Second-order bounds on the occupation of 7σu in ICl₂⁻

ICl₂⁻ is linear, in the order Cl–I–Cl along z. It has Cl–I = 2.63 Å. Ĥ is the Coulomb Hamiltonian of 10 electrons (50 more are frozen) in 8 orbitals: 3πg⁴ 8σg² 4πu⁴ of Hartree–Fock (RHF) in def2-TZVP (whose core potential replaces a further 28 electrons, not counted in the labels), and the span of their 3 most occupied MP2 natural virtuals. Its rounded integrals define a finite-basis problem, not the continuum one. Energies are in Eh, with totals counted from E(RHF) = −1215.777 Eh. The Fock levels are 3πg −0.268, 8σg −0.225, 4πu −0.208, 7σu 0.253 and 4πg 0.648. Percentages are uncertified weights of vectors in excitations i → a of the RHF determinant (only the largest are listed).

ψ is the lowest of 178 ¹Ag states (in D₂h), and A is the occupation of 7σu, the number of electrons in that orbital. Operators are projected on these states. Enclose ⟨A⟩ in ψ with a width quadratic in the error of the trial states φ: configuration interaction truncated by excitation rank. A sharp floor under the second level may be used. Bounds are rounded outwards. Widths are taken from the printed bounds; other table entries, intermediate steps and diagnostics use unrounded values.

As exceptions, shares of the width and ratios quoted in the text come from the printed numbers. The bound s on the sine of φ's angle to ψ is rounded up.

The one-electron matrix of A has the rounded eigenvalues 0 (×7), 1. Filling the unrounded ones from either end with 5 pairs gives A₋ = 0 ≤ A ≤ A₊ = 2. The second ¹Ag level (93% 4πu² → 7σu²), rounded down, is β = 0.403. A verified Cholesky factorization of Ĥ − β plus a rank-one term proves that only ψ lies below it (this step needs the whole matrix, and is not timed below). Let E and a be the means in φ, r = (Ĥ − E)φ, σ = ‖r‖ and f = (A − a)φ. By Temple and Eckart, the sine of φ's angle to ψ is at most s = σ/√(σ² + (β − E)²).

For x ⊥ φ, subtracting [Ĥ, |x⟩⟨φ| − |φ⟩⟨x|] from A leaves ⟨A⟩ unchanged since ψ is an eigenstate (the hypervirial theorem). In φ, the mean becomes a′ = a − 2⟨r, x⟩ and the spread ρ = ‖f − Kx‖, where K is Ĥ − E projected off φ. Splitting ψ along and across φ then puts ⟨A⟩ between a′ ∓ 2sρ + s²(A∓ − a′ ∓ 2σ‖x‖), and solving Kx ≈ f removes the term linear in s.

CISDT has E = −0.0203 and σ = 0.02002, so s = 0.02002/√(0.02002² + 0.4233²) ≈ 0.0473. It has a = 0.03124, ‖f‖ = 0.2363 and ⟨r, f⟩ = 0. On f, K has mean 0.71196 and root mean square 0.74242, so the best multiple is x = (0.71196/0.74242²) f = 1.29 f, with ρ = 0.2363×√(1 − (0.71196/0.74242)²) ≈ 0.0670. With x minimizing ρ among m vectors f, Kf, …:
m | ms | ρ | ‖x‖ | a′ | 2sρ | lower | upper
0 | – | 0.236 | 0 | 0.03124 | 0.0223 | 0.008 | 0.058
1 | 0.9 | 0.0670 | 0.305 | 0.03124 | 0.00633 | 0.024 | 0.042
2 | 2 | 0.0301 | 0.343 | 0.03200 | 0.00285 | 0.029 | 0.040
4 | 4 | 0.00667 | 0.359 | 0.03173 | 0.000630 | 0.0309 | 0.0368
8 | 6 | 0.000468 | 0.361 | 0.03175 | 4.42×10⁻⁵ | 0.0315 | 0.0363
16 | 9 | 1.76×10⁻⁷ | 0.361 | 0.03174 | 1.66×10⁻⁸ | 0.0316 | 0.0362

At m = 8 the bounds are 0.03175 − 4.42×10⁻⁵ − 0.00223×(0.032 + 0.014) and 0.03175 + 4.42×10⁻⁵ + 0.00223×(1.968 + 0.014). The two terms in ρ are then 1.8% of the width, against 89% at m = 0. The last x is 81% 8σg² → 7σu² and 14% 4πu² → 7σu², and its largest contributions to a′ − a are 0.00031 (8σg² 4πu² → 7σu² 4πg²), 0.00014 (3πg² 8σg² → 7σu² 4πg²) and 3.3×10⁻⁵ (3πg² 4πu² → 7σu² 4πg²).

Diagonalization gives 0.0319145, from which these errors are counted. Each row uses the first m within 15% of its best width, and the last column divides its width by 0.0319, the distance from RHF's 0 to the uncertified true 0.0319 (A₋ or A₊ marks a bound no better than that):
φ | dimension | σ | s | error of a | of the last a′ | width at m = 0 | m used | lower | upper | relative width
RHF | 1 | 0.146 | 0.341 | −0.032 | −0.032 | 0.24 | 0 | A₋ | 0.24 | 7.5
CISD | 26 | 0.0291 | 0.0686 | −0.0015 | −0.00038 | 0.072 | 8 | 0.0312 | 0.0410 | 0.31
CISDT | 68 | 0.0200 | 0.0473 | −0.00068 | −0.00017 | 0.050 | 8 | 0.0315 | 0.0363 | 0.15
CISDTQ | 138 | 0.00332 | 0.00785 | −1.5×10⁻⁵ | −2.4×10⁻⁶ | 0.0077 | 8 | 0.03190 | 0.03204 | 0.0044
CISDTQ5 | 166 | 0.000693 | 0.00164 | −6.2×10⁻⁷ | −8.4×10⁻⁸ | 0.0017 | 16 | 0.0319143 | 0.0319198 | 0.00017

For RHF the commutator gains less than 15%. From CISD to CISDTQ5, s falls 42-fold, the plain width 42-fold and the corrected one 1800-fold. The largest changes of occupation from RHF are 3πg −0.004, 8σg −0.030, 4πu −0.010, 7σu +0.032 and 4πg +0.013 (uncertified).